Spectral gap of a quantum graph with twelve vertices and 20 wires

The wires are AB, AD, AI, BL, CI, DJ, EH, FG, GK, HJ of length 1; AF, BC, CD, DE, EF, EI, GH, HI, HK, JK of length 2. The Hamiltonian is −d²/dx², with ψ continuous and outgoing slopes that add up to zero at each vertex, so λ₁ = 0. Bound the gap λ₂. How far does it rise when two vertices are merged?

Bounds are rounded outwards (lower ones down, upper ones up). Percentages and ratios come from the printed bounds.

Cutting BL disconnects the graph, so rearrangement compares it only with an interval of the same length 30 (Nicaise): λ₂ ≥ π²/900 ≥ 0.0109.

From above, take ψ linear on each wire, with A = 4, B = 9, C = 6, D = 2, E = −2, F = −3, G = −6, H = −4, I = 3, J = −3, K = −7, L = 10.

wire | ℓ | ∫ψ′² | ∫ψ | ∫ψ²
AB | 1 | 25 | 13/2 | 133/3
AD | 1 | 4 | 3 | 28/3
AF | 2 | 49/2 | 1 | 26/3
AI | 1 | 1 | 7/2 | 37/3
BC | 2 | 9/2 | 15 | 114
BL | 1 | 1 | 19/2 | 271/3
CD | 2 | 8 | 8 | 104/3
CI | 1 | 9 | 9/2 | 21
DE | 2 | 8 | 0 | 8/3
DJ | 1 | 25 | −1/2 | 7/3
EF | 2 | 1/2 | −5 | 38/3
EH | 1 | 4 | −3 | 28/3
EI | 2 | 25/2 | 1 | 14/3
FG | 1 | 9 | −9/2 | 21
GH | 2 | 2 | −10 | 152/3
GK | 1 | 1 | −13/2 | 127/3
HI | 2 | 49/2 | −1 | 26/3
HJ | 1 | 1 | −7/2 | 37/3
HK | 2 | 9/2 | −11 | 62
JK | 2 | 8 | −10 | 158/3
all | 30 | 177 | −3 | 616

With its mean removed, λ₂ ≤ 177/(616 − (−3)²/30) = 1770/6157 ≤ 0.2875.

On all such functions, ∫ψ′² − 0.27∫ψ² has the diagonal (3.05, 2.14, 1.55, 2.46, 1.87, 1.55, 2.14, 2.78, 2.46, 2.14, 1.55, 0.91) and the off-diagonals −1.045 for ℓ = 1 and −0.59 for ℓ = 2. Of its pivots 3.05, 1.78, 1.35, 1.66, 1.66, 1.08, 1.13, 1.04, −6.61, 2.42, 0.954, 0.078, one is negative, so these functions' gap exceeds 0.27. The rest of a general ψ vanishes at the vertices, adds its energy without a cross term, and costs at least π²/4. By Cauchy–Schwarz, 1/λ₂ ≤ 1/0.27 + 4/π², so λ₂ ≥ 0.2433. Dividing the wires into equal elements, the same two arguments give:

length | nodes | lower | upper | width/upper | time
1 | 22 | 0.2672 | 0.2748 | 2.8% | 5 ms
1/2 | 52 | 0.2683 | 0.2702 | 0.70% | 3 ms
1/4 | 112 | 0.26857 | 0.26904 | 0.17% | 9 ms
1/8 | 232 | 0.26863 | 0.26876 | 0.048% | 60 ms

On a wire of length ℓ, a solution of energy k² is fixed by its end values, which allows an exact count. The number of levels below k² is Σ⌊kℓ/π⌋ plus the number of negative Gaussian pivots of the vertex matrix with diagonal Σ cot kℓ and off-diagonals −1/sin kℓ.

Here every kℓ is below π, so only the pivots count.

k | pivots, A to L | count
0.51832 | 5.85, 3.40, 2.54, 3.08, 3.09, 1.94, 2.00, 1.35, −25.2, 4.41, 1.60, 1.4×10⁻⁵ | 1
0.51833 | 5.85, 3.40, 2.54, 3.08, 3.09, 1.94, 2.00, 1.35, −25.2, 4.41, 1.60, −0.00012 | 2

The count alone gives 0.268655 ≤ λ₂ ≤ 0.268666, and its lower bound is 25 times the first one.

Merging is one constraint, so the new gap lies between λ₂ and λ₃. The same count gives λ₃ ≤ 0.6113, and is repeated for eight of the 66 pairs, starting where the trial ψ differs most.

merged | trial ψ at its vertices | new λ₂ ≥ | new λ₂ ≤ | change of midpoint
K with L | −7, 10 | 0.46661 | 0.46662 | +74%
B with F | 9, −3 | 0.39778 | 0.39779 | +48%
C with F | 6, −3 | 0.34653 | 0.34654 | +29%
A with J | 4, −3 | 0.34285 | 0.34286 | +28%
I with J | 3, −3 | 0.31872 | 0.31873 | +19%
E with G | −2, −6 | 0.28895 | 0.28896 | +7.6%
A with D | 4, 2 | 0.28077 | 0.28079 | +4.5%
G with K | −6, −7 | 0.26984 | 0.26986 | +0.44%

Among these, the largest rise is 74%, for K with L.